Critical couplings of the well e^(−2r) (1 + e^(−r))², from Birman–Schwinger traces

In the continuum in three dimensions, H = −∇² − g v(r) (ħ = 1, mass ½), with v(r) = e^(−2r) (1 + e^(−r))². Bound states with ℓ = 0 appear at couplings g₁ < g₂ < …. Bound the first two from the sums Tₙ = Σⱼ gⱼ⁻ⁿ, then repeat for v multiplied by e^(−r) and for v multiplied by r.

Bounds are rounded outwards (lower ones down, upper ones up). Percentages come from the printed numbers.

At zero energy the reduced radial function obeys f″ = −g v f. Starting from f(∞) = 1, it is regular when the Jost function D(g) = f(0) vanishes. In f = Σ(−g)ⁿfₙ, with f₀ = 1, each fₙ₊₁ is v fₙ integrated twice from infinity. With D = Σ(−g)ⁿdₙ:

v f₀ = e^(−2r) + 2e^(−3r) + e^(−4r)
f₁ = e^(−2r)/4 + 2e^(−3r)/9 + e^(−4r)/16
d₁ = 1/4 + 2/9 + 1/16 = 77/144 ≈ 0.5347222
v f₁ = e^(−4r)/4 + 13e^(−5r)/18 + 109e^(−6r)/144 + 25e^(−7r)/72 + e^(−8r)/16
f₂ = e^(−4r)/64 + 13e^(−5r)/450 + 109e^(−6r)/5184 + 25e^(−7r)/3528 + e^(−8r)/1024
d₂ = 1/64 + 13/450 + 109/5184 + 25/3528 + 1/1024 = 7478521/101606400 ≈ 0.07360285
d₃ ≈ 0.004543346, d₄ ≈ 0.0001584059, d₅ ≈ 3.542763×10⁻⁶, d₆ ≈ 5.510209×10⁻⁸

Decimals are shown rounded, and later steps use unrounded values. D is the determinant Π(1 − g/gⱼ) of a positive kernel, so T₁ = d₁, T₂ = d₁T₁ − 2d₂, and so on by Newton's identities:

T₂ = 5929/20736 − 7478521/50803200 = 7047529/50803200 ≈ 0.1387221
T₃ = 77522819/1045094400 − 82263731/2090188800 + 72391446293/5311169740800 ≈ 0.04845077
T₄ ≈ 0.02590770 − 0.01021035 + 0.00242943 − 0.00063362 ≈ 0.01749316
T₅ ≈ 0.006351141, T₆ ≈ 0.002308268

Positivity means Tₙ^(−1/n) < g₁ < Tₙ₋₁/Tₙ. By Bonferroni's inequalities, the first zero of D cut off at order n is a lower bound for odd n and an upper one for even n. A validated node count gives 2.75078572 < g₁ < 2.75078573, and brackets give each printed bound's relative error, from the middle of that interval.

n | Tₙ^(−1/n) | Tₙ₋₁/Tₙ | zero at order n
1 | 1.87 (32%) | none | 1.87 (32%)
2 | 2.684 (2.4%) | 3.86 (40%) | none
3 | 2.7430 (0.28%) | 2.87 (4.3%) | 2.714 (1.3%)
4 | 2.7496 (0.043%) | 2.770 (0.70%) | 2.7533 (0.091%)
5 | 2.75061 (0.0064%) | 2.7544 (0.13%) | 2.75068 (0.0038%)
6 | 2.750757 (0.0010%) | 2.75148 (0.025%) | 2.7507891 (0.00012%)

Four traces also define a 2×2 Ritz problem, (T₁ − gT₂)(T₃ − gT₄) = (T₂ − gT₃)², or g² − 33.23731g + 84.12722 = 0. Its roots G₁ ≈ 2.7604 and G₂ ≈ 30.477 give g₁ ≤ 2.7604, 2.0 times closer than T₃/T₄, and g₂ ≤ 30.5. Taking G₂⁻⁴ ≈ 1.16×10⁻⁶ out of T₄ raises that trace's bound from 2.749684 to g₁ ≥ 2.749730, which removes 4.2% of its error. Taking G₁⁻² ≈ 0.13124 out of T₂ gives g₂ ≥ 11.5, which is 17% below the node count's g₂ ≈ 13.856.

For v multiplied by e^(−r):
v f₀ = e^(−3r) + 2e^(−4r) + e^(−5r)
f₁ = e^(−3r)/9 + e^(−4r)/8 + e^(−5r)/25
d₁ = 1/9 + 1/8 + 1/25 = 497/1800 ≈ 0.2761111
v f₁ = e^(−6r)/9 + 25e^(−7r)/72 + 361e^(−8r)/900 + 41e^(−9r)/200 + e^(−10r)/25
f₂ = e^(−6r)/324 + 25e^(−7r)/3528 + 361e^(−8r)/57600 + 41e^(−9r)/16200 + e^(−10r)/2500
d₂ = 1/324 + 25/3528 + 361/57600 + 41/16200 + 1/2500 ≈ 0.01937081
d₃ ≈ 0.0006071312, d₄ ≈ 0.00001073049
T₂ = 247009/3240000 − 12301241/317520000 = 1322849/35280000 ≈ 0.03749572
T₃ ≈ 0.010352985 − 0.005348497 + 0.001821394 ≈ 0.006825882
T₄ ≈ 0.001884702 − 0.0007263226 + 0.0001676357 − 0.00004292194 ≈ 0.001283093
Then g² − 64.78641g + 315.4321 = 0, so 5.2837 ≤ g₁ ≤ 5.303 and, from T₂, 22.7 ≤ g₂ ≤ 59.5.

For v multiplied by r:
v f₀ = r e^(−2r) + 2r e^(−3r) + r e^(−4r)
f₁ = (1/4 + r/4)e^(−2r) + (4/27 + 2r/9)e^(−3r) + (1/32 + r/16)e^(−4r)
d₁ = 1/4 + 4/27 + 1/32 = 371/864 ≈ 0.4293981
v f₁ = (r/4 + r²/4)e^(−4r) + (35r/54 + 13r²/18)e^(−5r) + (499r/864 + 109r²/144)e^(−6r) + (91r/432 + 25r²/72)e^(−7r) + (r/32 + r²/16)e^(−8r)
f₂ = (7/512 + r/32 + r²/64)e^(−4r) + (292/16875 + 331r/6750 + 13r²/450)e^(−5r) + (413/46656 + 935r/31104 + 109r²/5184)e^(−6r) + (1087/518616 + 1237r/148176 + 25r²/3528)e^(−7r) + (7/32768 + r/1024 + r²/1024)e^(−8r)
d₂ = 7/512 + 292/16875 + 413/46656 + 1087/518616 + 7/32768 ≈ 0.04213719
d₃ ≈ 0.001785023, d₄ ≈ 0.00004192221
T₂ = 137641/746496 − 1510480741087/17923368960000 ≈ 0.1001084
T₃ ≈ 0.04298636 − 0.01809363 + 0.005355068 ≈ 0.03024780
T₄ ≈ 0.012988348 − 0.004218286 + 0.000766485 − 0.000167689 ≈ 0.009368858
Then g² − 43.30948g + 129.1414 = 0, so 3.21427 ≤ g₁ ≤ 3.2215 and, from T₂, 16.3 ≤ g₂ ≤ 40.1.

In these two cases node counts give g₁ ≈ 5.2856 and 3.21489, and g₂ ≈ 27.187 and 19.166, so g₂/g₁ goes from 5.04 to 5.14 and 5.96. Bargmann's 1/T₁ now falls short of g₁ by 31% and 28%, and T₂^(−1/2) by 2.3% and 1.7%.